Grand potential of free fermions on a three-dimensional net with coordination 6 and 8 at T = 1

The infinite net has sites A, B and C in each cell (r₁,r₂,r₃). The bonds are A–A(0,0,1), A–B(1,0,0), A–B(1,−1,−1), A–C, A–C(0,−1,−1), B–B(0,1,0), B–B(0,0,1), B–C, B–C(0,−1,−1), C–C(0,1,0) and their translates, where a bare letter means cell 0. Spinless fermions hop with the one-particle matrix h, whose elements are −1 on every bond, with site energies 1 on A, C and −1 on B measured from the chemical potential. With Boltzmann's constant 1, bound W = 1/6 − T ln 2 − Ω, where Ω is the grand potential per site.

Bounds are rounded outwards (lower ones down, upper ones up), and the gaps between them come from the printed numbers.

Over h's eigenvalues ε, Ω = ⟨ε⟩/2 − T⟨ln 2cosh(ε/2T)⟩. So W is the mean of g(x) = ln cosh((1/2)√x) over the spectrum of x = h². As a sum of T ln(1 + x/ν²) over Matsubara frequencies ν, g has derivatives of alternating sign. The absolute entries of h map the site weights (2, 3, 2) to (16, 23, 16), at most 8 times as much, so x ≤ 64.

Summing the squares in a row of hᵏ gives the diagonal of h²ᵏ.
At A and C, h²: 7×1² = 7; h⁴: 7² + 2×3² + 12×2² + 12×1² = 127; h⁶: 2×21² + 2×18² + 2×17² + 15² + 2×9² + 14×6² + 2×5² + 6×4² + 12×3² + 16×2² + 20×1² = 3337.
At B, h²: 9×1² = 9; h⁴: 9² + 2×4² + 4×3² + 12×2² + 12×1² = 209; h⁶: 4×27² + 4×21² + 17² + 6×8² + 18×6² + 4×4² + 16×3² + 10×2² + 24×1² = 6273.

For k = 0, 1, …, the moments mₖ = ⟨xᵏ⟩ begin 1, 23/3, 463/3, 12947/3, 422735/3, 5017841, 566386555/3, 22141990831/3. The means of (64 − x)xᵏ begin 169/3, 1009/3, 16685/3, 135291, 12001517/3, 397038917/3.

A Gauss, Radau or Lobatto rule replaces the spectrum by a few weighted nodes with the same moments up to order K, fixing none, one or both ends of x's range as nodes. The others are the roots of a polynomial that is orthogonal under the weight which vanishes at those ends. The rule integrates a Hermite interpolant of g, whose remainder has one sign, so rules with a node at 0 give lower bounds and the others upper bounds.
K = 1: Lobatto gives (169/192) g(0) + (23/192) g(64), so W ≥ 0.396.
   Gauss gives g(23/3), so W ≤ 0.753.
K = 2: Radau gives (860/1389) g(0) + (529/1389) g(463/23), so W ≥ 0.594.
   Radau gives 0.9708 g(1009/169) + 0.02923 g(64) ≈ 0.594 + 0.097, so W ≤ 0.691.
K = 3: Lobatto gives 0.5624 g(0) + 0.42852 g(16.536) + 0.009071 g(64) ≈ 0 + 0.5815 + 0.0300, so W ≥ 0.611.
   Gauss, from the roots of 215x² − 7048x + 20853, gives 0.8329 g(3.289) + 0.1671 g(29.49) ≈ 0.304 + 0.339, so W ≤ 0.643.
K = 4: Radau, from the roots of 20853x² − 932111x + 7025374, gives 0.4409 g(0) + 0.4689 g(9.598) + 0.09020 g(35.10) ≈ 0 + 0.4220 + 0.2049, so W ≥ 0.626.
   Radau, from the roots of 450421x² − 12939343x + 32784158, gives 0.7946 g(2.808) + 0.2024 g(25.92) + 0.002951 g(64) ≈ 0.2513 + 0.3762 + 0.0098, so W ≤ 0.638.
K = 5: Lobatto, from the roots of x² − 40.70x + 270.8, gives 0.4112 g(0) + 0.4759 g(8.378) + 0.1119 g(32.32) + 0.0009768 g(64) ≈ 0 + 0.3845 + 0.2409 + 0.0032, so W ≥ 0.6286.
   Gauss, from the roots of 2323127x³ − 131763739x² + 1697982714x − 2708172178, gives 0.68347 g(1.8526) + 0.26106 g(16.329) + 0.055473 g(38.537) ≈ 0.1474 + 0.3511 + 0.1338, so W ≤ 0.6323.

Gaps are relative to the last row's midpoint, W ≈ 0.631, and some odd K are skipped.
K | W ≥ | W ≤ | gap/W
6 | 0.6303 | 0.6317 | 0.22%
7 | 0.63055 | 0.63106 | 0.081%
8 | 0.63079 | 0.63098 | 0.030%
10 | 0.630857 | 0.630884 | 0.0043%
12 | 0.6308663 | 0.6308704 | 0.00065%
14 | 0.63086768 | 0.63086830 | 9.8×10⁻⁵%
These rules and 14 exact moments took 0.4 s. The high-temperature series begins 23/24 − 463/576 + 12947/8640 − 1437299/387072 ≈ −2.060, with growing terms from the second on. Over a range of T, K = 8 gives:
T | W ≥ | W ≤
4 | 0.228294 | 0.228295
2 | 0.408343 | 0.408344
1 | 0.63079 | 0.63098
1/2 | 0.8236 | 0.8296
1/4 | 0.944 | 0.973

The derivatives of ½√x tanh(√x/2T) and of √x alternate too. At K = 14, the first gives the energy −0.7815000 ≤ ⟨H − μN⟩ ≤ −0.7814921 per site, hence for the entropy s = (⟨H − μN⟩ − Ω)/T, 0.3758481 ≤ s ≤ 0.3758568. The second gives −0.962 ≤ Ω ≤ −0.932 at T = 0.